Density-matrix bounds for triplet CCl⁻ as its bond stretches, (10e, 7o)

The bond length is set to r = 1.6, 1.89, 2.3, 2.7, 3.2 and 3.8 Å. At each point H is the Coulomb Hamiltonian of 10 electrons in the 7 natural orbitals of a ³A₂ CASSCF/cc-pVTZ solution, with 7 inner orbitals (5 a₁, 1 b₁, 1 b₂) kept full. This finite model is defined by its integrals in double precision, and its lower bounds say nothing about the continuum.

Orbitals at 1.89 Å (C2v labels; main atomic weights):
1 (b₁), 2 (b₂): Cl 3pπ
3 (a₁): σ; C 2s 75%, Cl 3p 24%
4 (a₁): σ; Cl 3p 49%, C 2p 32%
5 (b₁), 6 (b₂): C 2pπ
7 (a₁): σ*; C 2p 64%, Cl 3p 23%

E(r) is H's lowest triplet eigenvalue, in millihartree (mEh) from −497.278 hartree. The correlation energy will mean its depth below Φ, the high-spin determinant of these orbitals with most weight in that state. How do the lower bounds hold up along this path, and what do they prove about its shape?

Energy bounds are rounded outwards (lower ones down, upper ones up). The gaps and percentages that follow come from the printed numbers, and are rounded up where marked ≤.

⟨H⟩ is linear in the one- and two-electron density matrices (the moments), so its minimum under conditions that every state obeys is a lower bound, here certified in interval arithmetic. The minimizing moments are called the optimum. With annihilators a, occupations n = a†a and their total N, ⟨B†B⟩ ≥ 0 for any linear combination B of monomials aa (D), a†a† (Q) or a†a (G). For aaa (T1) or a†aa (T2), the three-electron terms cancel in ⟨B†B + BB†⟩ ≥ 0. With S_z = S = 1, the sum rules are ⟨X(N↑ − 6)⟩ = ⟨X(N↓ − 4)⟩ = ⟨XS₊⟩ = 0 for X = 1 or a†a.

Full CI gives the trial state Ψ (³A₂), which is numerically exact, so the gaps below are the lower bounds' own slack.
r | natural occupations | weight of Φ | correlation energy | E ≤
1.6 Å | 2.00 2.00 1.99 1.98 1.00 1.00 0.03 | 0.98 | 24.0 | 6.778
1.89 Å | 2.00 2.00 1.99 1.97 1.00 1.00 0.04 | 0.97 | 25.2 | −25.602
2.3 Å | 2.00 2.00 1.99 1.97 1.00 1.00 0.05 | 0.97 | 22.1 | −22.243
2.7 Å | 2.00 2.00 2.00 1.96 1.00 1.00 0.04 | 0.97 | 19.9 | −12.637
3.2 Å | 2.00 2.00 2.00 1.96 1.00 1.00 0.04 | 0.97 | 19.7 | −4.814
3.8 Å | 2.00 2.00 2.00 1.95 1.00 1.00 0.05 | 0.98 | 19.8 | 0.455

Lower bounds, with each gap as a share of the correlation energy:
r | DQ | DQG | DQG+T1 | DQG+T1+T2
1.6 Å | −31.2 (158%) | 6.433 (1.4%) | 6.586 (0.80%) | 6.773 (0.021%)
1.89 Å | −44.55 (75%) | −25.786 (0.73%) | −25.696 (0.37%) | −25.603 (≤ 0.0040%)
2.3 Å | −27.71 (25%) | −22.264 (0.095%) | −22.258 (0.068%) | −22.244 (≤ 0.0046%)
2.7 Å | −16.00 (17%) | −12.639 (≤ 0.011%) | −12.639 (≤ 0.011%) | −12.638 (≤ 0.0051%)
3.2 Å | −9.04 (21%) | −4.815 (≤ 0.0051%) | −4.815 (≤ 0.0051%) | −4.815 (≤ 0.0051%)
3.8 Å | −4.71 (26%) | 0.454 (≤ 0.0051%) | 0.454 (≤ 0.0051%) | 0.454 (≤ 0.0051%)
mean seconds | 0.1 | 0.3 | 0.5 | 3.4

Next is the DQG optimum, uncertified. An eigenvalue is the least value of a condition's mean square over B with coefficients of norm 1 (– if above −10⁻⁵). Points where its gap is at most 0.002 mEh are left out.
r | DQG gap | largest difference from Ψ's occupations | T1 eigenvalue | T2 eigenvalue | gap closed by T1
1.6 Å | 0.345 | 0.0007 | −0.00079 | −0.0011 | 44%
1.89 Å | 0.184 | 0.0006 | −0.00079 | −0.0013 | 49%
2.3 Å | 0.021 | 0.0001 | −0.00006 | −0.00014 | 29%

At 1.6 Å, where the DQG gap is largest in mEh, Ψ has the leading weights |2222110⟩ 0.981, |2220112⟩ 0.0062, |2212111⟩ 0.0031 (digits are occupations of that point's natural orbitals, in order). The DQG optimum violates T1, for example on orbitals 1 [Cl 3pπ], 3 [σ on C], 4 [σ] and 7 [σ*]. Take B₁ = a₄↓a₁↓a₁↑, B₂ = a₄↓a₃↓a₃↑ and B₃ = a₇↓a₇↑a₄↓ (braces are anticommutators).
rounded mean of | Ψ | DQG
{B₁†, B₁} = n₁↑n₁↓n₄↓ + (1−n₁↑)(1−n₁↓)(1−n₄↓) = 1 − n₁↑ − n₁↓ − n₄↓ + n₁↑n₁↓ + n₁↑n₄↓ + n₁↓n₄↓ | 0.98735 | 0.98671
{B₂†, B₂} = n₃↑n₃↓n₄↓ + (1−n₃↑)(1−n₃↓)(1−n₄↓) | 0.98572 | 0.98588
{B₃†, B₃} = n₄↓n₇↑n₇↓ + (1−n₄↓)(1−n₇↑)(1−n₇↓) | 0.00153 | 0.00109
{B₁†, B₂} = [n₄↓ + (1−n₄↓)]a†₁↑a†₁↓a₃↓a₃↑ = a†₁↑a†₁↓a₃↓a₃↑ | 0.00050 | 0.00053
{B₁†, B₃} = [n₄↓ + (1−n₄↓)]a†₁↑a†₁↓a₇↓a₇↑ = a†₁↑a†₁↓a₇↓a₇↑ | −0.01607 | −0.01633
{B₂†, B₃} = [n₄↓ + (1−n₄↓)]a†₃↑a†₃↓a₇↓a₇↑ = a†₃↑a†₃↓a₇↓a₇↑ | −0.03073 | −0.03223
For B = B₁ + 2B₂ + 49B₃, the last column gives ⟨B†B + BB†⟩ = 0.98671 + 4×0.98588 + 2401×0.00109 + 4×0.00053 − 98×0.01633 − 196×0.03223 = −0.36798, against 1.00782 in Ψ. Alone, this 3×3 block gives E ≥ 6.441, closing 2.3% of the gap.

That optimum also violates T2, for example on orbitals 1 [Cl 3pπ] and 5 [C 2pπ]. For B = a†₁↑a₅↓a₁↓, {B†, B} = (1−n₁↑)n₁↓n₅↓ + n₁↑(1−n₁↓)(1−n₅↓) = n₁↑ − n₁↑n₁↓ − n₁↑n₅↓ + n₁↓n₅↓ has the mean 0.00001 in Ψ, but −0.00013 in that optimum. Alone, this inequality gives E ≥ 6.437, closing 1.2% of the gap.

At 1.89 Å, Ψ has the leading weights |2222110⟩ 0.974, |2220112⟩ 0.012, |2212111⟩ 0.0066. The DQG optimum violates T1, for example on orbitals 3, 4 [σ] and 7 [σ*]. Take B₁ = a₄↓a₄↑a₃↓, B₂ = a₇↓a₇↑a₃↓ and B₃ = a₇↓a₄↑a₃↓.
rounded mean of | Ψ | DQG
{B₁†, B₁} = n₃↓n₄↑n₄↓ + (1−n₃↓)(1−n₄↑)(1−n₄↓) = 1 − n₃↓ − n₄↑ − n₄↓ + n₃↓n₄↑ + n₃↓n₄↓ + n₄↑n₄↓ | 0.97626 | 0.97680
{B₂†, B₂} = n₃↓n₇↑n₇↓ + (1−n₃↓)(1−n₇↑)(1−n₇↓) | 0.01248 | 0.01207
{B₃†, B₃} = n₃↓n₄↑n₇↓ + (1−n₃↓)(1−n₄↑)(1−n₇↓) | 0.00165 | 0.00094
{B₁†, B₂} = [n₃↓ + (1−n₃↓)]a†₄↑a†₄↓a₇↓a₇↑ = a†₄↑a†₄↓a₇↓a₇↑ | −0.10826 | −0.10888
{B₁†, B₃} = [n₃↓n₄↑ − (1−n₃↓)(1−n₄↑)]a†₄↓a₇↓ = −(1 − n₃↓ − n₄↑)a†₄↓a₇↓ | −0.00031 | −0.00105
{B₂†, B₃} = [n₃↓n₇↓ − (1−n₃↓)(1−n₇↓)]a†₇↑a₄↑ = −(1 − n₃↓ − n₇↓)a†₇↑a₄↑ | −0.00056 | −0.00038
For B = B₁ + 9B₂ + 4B₃, the last column gives ⟨B†B + BB†⟩ = 0.97680 + 81×0.01207 + 16×0.00094 − 18×0.10888 − 8×0.00105 − 72×0.00038 = −0.02609, against 0.02206 in Ψ. Alone, this 3×3 block gives E ≥ −25.776, closing 5.4% of the gap.

That optimum also violates T2, for example on orbitals 3, 4 [σ] and 7 [σ*]. Take B₁ = a†₃↑a₇↓a₄↓ and B₂ = a†₇↑a₇↓a₄↓.
rounded mean of | Ψ | DQG
{B₁†, B₁} = (1−n₃↑)n₄↓n₇↓ + n₃↑(1−n₄↓)(1−n₇↓) = n₃↑ − n₃↑n₄↓ − n₃↑n₇↓ + n₄↓n₇↓ | 0.00293 | 0.00282
{B₂†, B₂} = n₄↓(1−n₇↑)n₇↓ + (1−n₄↓)n₇↑(1−n₇↓) | 0.00180 | 0.00165
{B₁†, B₂} = −[n₄↓n₇↓ − (1−n₄↓)(1−n₇↓)]a†₇↑a₃↑ = (1 − n₄↓ − n₇↓)a†₇↑a₃↑ | 0.00221 | 0.00232
In the last column the cross term's size exceeds the Cauchy–Schwarz limit √(0.00282×0.00165) = 0.00216. For B = 2B₁ − 3B₂, ⟨B†B + BB†⟩ = 4×0.00282 + 9×0.00165 − 12×0.00232 = −0.00171, against 0.00140 in Ψ. Alone, this 2×2 block gives E ≥ −25.779, closing 3.8% of the gap.

One point's lower bound and another's upper bound enclose E(3.8 Å) − E(1.89 Å), which the trial energies put at 26.057.
conditions | at least | at most | width over that
DQG | 0.454 − (−25.602) = 26.056 | 0.455 − (−25.786) = 26.241 | 0.71%
DQG+T1 | 0.454 − (−25.602) = 26.056 | 0.455 − (−25.696) = 26.151 | 0.36%
DQG+T1+T2 | 0.454 − (−25.602) = 26.056 | 0.455 − (−25.603) = 26.058 | 0.0077%
DQG proves that 1.89 Å is the lowest of these points in this orbital space, whereas DQ cannot rule out 1.6 Å or 2.3 Å.